Casimir inequalities for a spin-(3/2, ½, 3/2) Heisenberg strip with three sites, two triangles and two pentagons per cell

Each cell n ∈ ℤ has spins aₙ, bₙ and cₙ of lengths 3/2, ½ and 3/2 (ħ = 1), and

H = Σₙ [aₙ·bₙ + cₙ·bₙ₊₁ + 2 aₙ·cₙ + aₙ·bₙ₊₁ + bₙ·cₙ + cₙ·aₙ₊₂].

Bound the ground-state energy per cell, e, in exact rationals by adding angular momenta.

Bounds and percentage ranges are rounded outwards (lower ends down, upper ends up), but a fraction's decimal after ≈ is rounded to the nearest. The gap and percentages come from the printed bounds.

Averaged over n, let x = ⟨aₙ·bₙ + cₙ·bₙ₊₁⟩/2, y = ⟨aₙ·cₙ⟩, z = ⟨aₙ·bₙ₊₁ + bₙ·cₙ⟩/2 and u = ⟨cₙ·aₙ₊₂⟩, so that e = 2x + 2y + 2z + u. A block here is two groups of spins, with one coupling inside each and one between them. The pairs in a group of total length A add up to [A(A + 1) − Σs(s + 1)]/2, and groups of lengths A ≥ B have a scalar product in [−B(A + 1), AB]. A block's lowest level, averaged over its images under the lattice's symmetries, is a linear inequality on the means, and a linear program combines these.

Single bonds give x ≥ −5/4, y ≥ −15/4, z ≥ −5/4 and u ≥ −15/4, so e ≥ −5/2 − 15/2 − 5/2 − 15/4 = −65/4 = −16.25.

Blocks of three spins:
- (a₁ + b₁ + c₁)² ≥ 3/4 (spin ½ or more) puts its three pairs' sum at or above (3/4 − 2×15/4 − 3/4)/2, so x + y + z ≥ −15/4 (the last optimum had −25/4).
- With a₁ + c₁ of length 0, 1, 2 or 3, 4 b₁·(a₁ + c₁) + a₁·c₁ is at least 0 − 15/4 = −15/4, −4 − 11/4 = −27/4, −6 − 3/4 = −27/4 or −8 + 9/4 = −23/4, so 4x + y + 4z ≥ −27/4 (was −55/4).
- c₁·(a₁ + a₃) ≥ −3/2×(3 + 1), so y + u ≥ −6 (was −15/2).
Then e = (2/3)(x + y + z) + (1/3)(4x + y + 4z) + (y + u) ≥ −5/2 − 9/4 − 6 = −43/4 = −10.75. An optimal point is x = −1, y = −11/4, z = 0, u = −13/4. Such blocks of four, five or six gain nothing in x, y, z and u alone.

Bring in the uncoupled p = ⟨bₙ·aₙ₊₁ + cₙ·bₙ₊₂⟩/2 and q = ⟨aₙ·aₙ₊₂ + cₙ·cₙ₊₂⟩/2, which must cancel in the end:
- With a₁ + b₂ + a₃ of length ½, 3/2, 5/2 or 7/2, 7 c₁·(a₁ + b₂ + a₃) + 3 (a₁·b₂ + a₁·a₃ + b₂·a₃) is at least −35/4 − 45/4 = −20, −105/4 − 27/4 = −33, −147/4 + 3/4 = −36 or −189/4 + 45/4 = −36, so 7x + 7y + 3z + 7u + 3p + 3q ≥ −36.
- b₂·(a₁ + c₂) ≥ −½×(3 + 1), so z ≥ −1.
- With a₁ + b₂ of length 1 or 2, −4 a₃·(a₁ + b₂) + 3 a₁·b₂ is at least −6 − 15/4 = −39/4 or −12 + 9/4 = −39/4, so 3z − 4p − 4q ≥ −39/4.
Then e = (x + y + z) + (1/7)(7x + 7y + 3z + 7u + 3p + 3q) + (1/4)z + (3/28)(3z − 4p − 4q) ≥ −15/4 − 36/7 − 1/4 − 117/112 = −163/16 = −10.1875. An optimal point is x = 0, y = −11/4, z = −1, u = −43/16, p = 3/16, q = 3/2.

Bring in the uncoupled r = ⟨bₙ·aₙ₊₂ + cₙ·bₙ₊₃⟩/2, which must cancel in the end:
- With a₁ + b₁ + a₃ of length ½, 3/2, 5/2 or 7/2, 7 c₁·(a₁ + b₁ + a₃) + 3 (a₁·b₁ + a₁·a₃ + b₁·a₃) is at least −35/4 − 45/4 = −20, −105/4 − 27/4 = −33, −147/4 + 3/4 = −36 or −189/4 + 45/4 = −36, so 3x + 7y + 7z + 7u + 3q + 3r ≥ −36.
- With a₁ + b₁ of length 1 or 2, −4 a₃·(a₁ + b₁) + 3 a₁·b₁ is at least −6 − 15/4 = −39/4 or −12 + 9/4 = −39/4, so 3x − 4q − 4r ≥ −39/4.
Then e = (23/24)(x + y + z) + (1/24)(4x + y + 4z) + (1/14)(7x + 7y + 3z + 7u + 3p + 3q) + (1/14)(3x + 7y + 7z + 7u + 3q + 3r) + (3/56)(3x − 4q − 4r) + (3/56)(3z − 4p − 4q) ≥ −115/32 − 9/32 − 18/7 − 18/7 − 117/224 − 117/224 = −161/16 = −10.0625. An optimal point is x = −1/2, y = −11/4, z = −1/2, u = −41/16, p = 9/16, q = 3/2, r = 9/16.

All two-group blocks of up to six among nine consecutive spins (ordered a₁, b₁, c₁, a₂, …), with 17 unknowns, give e ≥ −10.0078 from 10 inequalities, a separate certificate that is not printed. The uncoupled p, q and r were picked with hindsight, by trying subsets of the means in this program's certificate.

From above, take products of blocks in which two groups at full length are coupled to their least total spin. The projection theorem gives the moments, and a bond between blocks has their product. Periods of 1, 2 and 3 cells were searched.
- Single spins, repeated every cell: point a₁ up and b₁, c₁ down. Then x = (−3/4 + 3/4)/2 = 0, y = −9/4, z = (3/4 − 3/4)/2 = 0 and u = −9/4, so e ≤ −27/4 = −6.75.
- Pairs, repeated every cell: couple a₁ with c₁ to a singlet, so that ⟨a₁·c₁⟩ = −15/4; point b₁ up. Then x = 0, y = −15/4, z = 0 and u = 0, so e ≤ −15/2 = −7.5.
- Up to four spins, repeated every three cells: couple c₁ + b₃ + c₃ (spin 7/2) with a₃ to total spin 2, pointing down, so that, for example, ⟨a₃·b₃⟩ = −27/28, ⟨c₁·a₃⟩ = −81/28, ⟨bᶻ₃⟩ = −3/7, ⟨cᶻ₁⟩ = −9/7 and ⟨aᶻ₃⟩ = 1; likewise a₂ + b₂ + a₄ with c₂, pointing up; point b₁ up. Then x = (9/14 + 3/4 − 27/28 − 27/49 + 3/7 − 9/14)/6 = −11/196, y = (−81/49 − 2×81/28)/3 = −243/98, z = (−9/14 − 27/28 + 3/4 + 27/49 − 27/49 + 1/2)/6 = −5/84 and u = (−2×81/28 − 81/49)/3 = −243/98, so e ≤ −2255/294 ≈ −7.6701.

Numerically, locally translation-invariant density matrices on 7 spins certify e ≥ −9.669 (1 s for the best cluster tried), and a matrix-product state of bond dimension 32 certifies e ≤ −8.924 (3 s). The gap between the rational bounds −10.0078 (from all two-group blocks) and −2255/294 is 2.34, about 26% of |e| ≈ 8.924. By the numerical bounds, the rational lower bound's own error is 14 to 47% of that gap.

The matrix-product state has x = −0.1330, y = −3.0417, z = −0.1570, u = −2.2614, p = 0.0741, q = 1.6654 and r = 0.0915 (uncertified). Its excess over −161/16, which includes its own error, is the sum of each inequality's slack times its multiplier:

inequality | slack | multiplier | product
x + y + z ≥ −15/4 | 0.4183 | 23/24 | 0.4009
4x + y + 4z ≥ −27/4 | 2.5483 | 1/24 | 0.1062
7x + 7y + 3z + 7u + 3p + 3q ≥ −36 | 2.6948 | 1/14 | 0.1925
3x + 7y + 7z + 7u + 3q + 3r ≥ −36 | 2.6510 | 1/14 | 0.1894
3x − 4q − 4r ≥ −39/4 | 2.3234 | 3/56 | 0.1245
3z − 4p − 4q ≥ −39/4 | 2.3210 | 3/56 | 0.1243

These products, from the rounded means, add up to 1.1378.

With coupling J on the x, z and u bonds, e = 2Jx + 2y + 2Jz + Ju. Keep to coupled pairs. Other blocks then matter too:
- c₁·(b₂ + a₃) ≥ −3/2×(2 + 1), so x + u ≥ −9/2.
- c₁·(b₁ + a₃) ≥ −3/2×(2 + 1), so z + u ≥ −9/2.
- c₁·(b₁ + b₂ + a₃) ≥ −3/2×(5/2 + 1), so x + z + u ≥ −21/4.

J | optimal x, y, z, u | e ≥
0 to 2/3 | −3/4, −15/4, 3/4, −9/4 | −15/2 − (9/4)J
2/3 to 4/3 | −3/4, −11/4, −1/4, −13/4 | −11/2 − (21/4)J
4/3 to 4 | −3/4, −9/4, −3/8, −15/4 | −9/2 − 6J
4 to 8 | −3/4, −3/4, −3/4, −15/4 | −3/2 − (27/4)J